Two bosons in a tilted lattice of five wells, in one dimension

Two bosons (ħ = m = 1) move in the continuum between hard walls at x = ±10, in the potential v(x) = −0.5 cos(πx/2) + 0.2x. They have the softened dipolar repulsion w(r) = 0.5/(r² + 1)^(3/2). E is the lowest level, and E′ the second level.

Bounds, including those on one-particle levels and Onsager's cost, are rounded outwards (lower ones down, upper ones up). Tabulated gaps and the percentage recovered come from the printed numbers.

The lowest one-particle levels are:
orbital | free wavenumber | energy to first order in v | certified at least
1 | (1/20)π | 0.012 + 0 | −1.598
2 | (1/10)π | 0.049 + 0 | −0.892
3 | (3/20)π | 0.111 + 0 | −0.570
4 | (1/5)π | 0.197 + 0 | −0.112
5 | (1/4)π | 0.308 − 0.250 | 0.044
6 | (3/10)π | 0.444 + 0 | 0.510
Dropping w gives E ≥ −2 × 1.598 = −3.196.

Onsager: w is positive definite, so the two particles with countercharges 0.9 and 0.8 at −8.5 and −7.5 have energy ≥ 0, self-terms included. In place of their repulsion, v gains 0.9w(|x + 8.5|) + 0.8w(|x + 7.5|), at a cost of ½(2 + 0.9² + 0.8²)w(0) + 0.72w(1) ≤ 0.990. The new levels give E ≥ −2 × 1.095 − 0.990 = −3.180, recovering 6% of w's effect (about 0.275).

A preliminary trial state gives E ≤ −2.92. Bazley's inequality w ≥ P[P(w + c)⁻¹P]⁻¹P − c holds for any projection P and shift c > 0. If P keeps the orbital products with energy under the cutoff −2.92 + c, all others stay at or above −2.92, and a finite matrix gives the bound. For the orbitals (1,1) alone, ⟨w⟩ ≈ 0.284 would become 1/1.0424 − 0.7 ≈ 0.259 at c = 0.7. The cutoff −2.22 keeps (1,1) and (1,2), where 1/(w + 0.7) ≈ [[1.042, −0.041], [−0.041, 1.356]]. From unrounded entries and orbital energies, H becomes [[−2.934, 0.029], [0.029, −2.450]], which gives −2.936. The best trial state's main configurations in the first eight orbitals have these uncertified weights.
orbitals | energy | in that matrix's lowest state | in the best trial state
(1,1) | −2 × 1.598 = −3.196 | 0.9965 | 0.9916
(1,2) | −1.598 − 0.892 = −2.490 | 0.0035 | 0.0041
(3,3) | −2 × 0.570 = −1.140 | left out | 0.0012
(2,3) | −0.892 − 0.570 = −1.462 | left out | 0.0005
(1,5) | −1.598 + 0.044 = −1.554 | left out | 0.0004
(1,6) | −1.598 + 0.510 = −1.088 | left out | 0.0004
(1,3) | −1.598 − 0.570 = −2.168 | left out | 0.0004
all others | – | under 0.0005 | 0.0014

Rayleigh–Ritz gives upper bounds, and gaps are relative to w's effect, 0.275.
c | cutoff | states | lower | upper | gap | time
0.7 | −2.22 | 2 | −2.936 | −2.912 | 8.7% | 20 ms
1.5 | −1.42 | 7 | −2.926 | −2.914 | 4.4% | 20 ms
3 | 0.08 | 24 | −2.9219 | −2.9197 | 0.80% | 30 ms
5 | 2.08 | 69 | −2.92124 | −2.92059 | 0.24% | 30 ms
10 | 7.08 | 222 | −2.921058 | −2.920990 | 0.025% | 70 ms
30 | 27.08 | 856 | −2.9210429 | −2.9210403 | 0.00095% | 0.77 s
At the fixed cutoff 7.08, c = 0.5 gives −2.921949, c = 5 gives −2.921122, c = 10 gives −2.921058 and c = 11 gives only the omitted states' 7.08 − 11 = −3.92. Altogether −2.9210429 ≤ E ≤ −2.9210403. Even without w, the enclosures of the orbital energies would leave a gap of 9.8×10⁻⁷.

The same method encloses the other states.
state | bound without w | main orbitals and weight | lower | upper | minus E
second level | −2.490 | (1,2), 97% | −2.4523770 | −2.4523712 | [0.4686633, 0.4686717]
third level | −2.168 | (1,3), 92% | −1.9612456 | −1.9612431 | [0.9597947, 0.9597998]

Other repulsions give:
w | E | E′ − E
0.05/(r² + 1)^(3/2) | [−3.16605, −3.16604] | [0.68204, 0.68206]
0.125/(r² + 1)^(3/2) | [−3.12396, −3.12395] | [0.64622, 0.64624]
0.25/(r² + 1)^(3/2) | [−3.05487, −3.05486] | [0.58642, 0.58644]
0.75/(r² + 1)^(3/2) | [−2.79398, −2.79397] | [0.35658, 0.35660]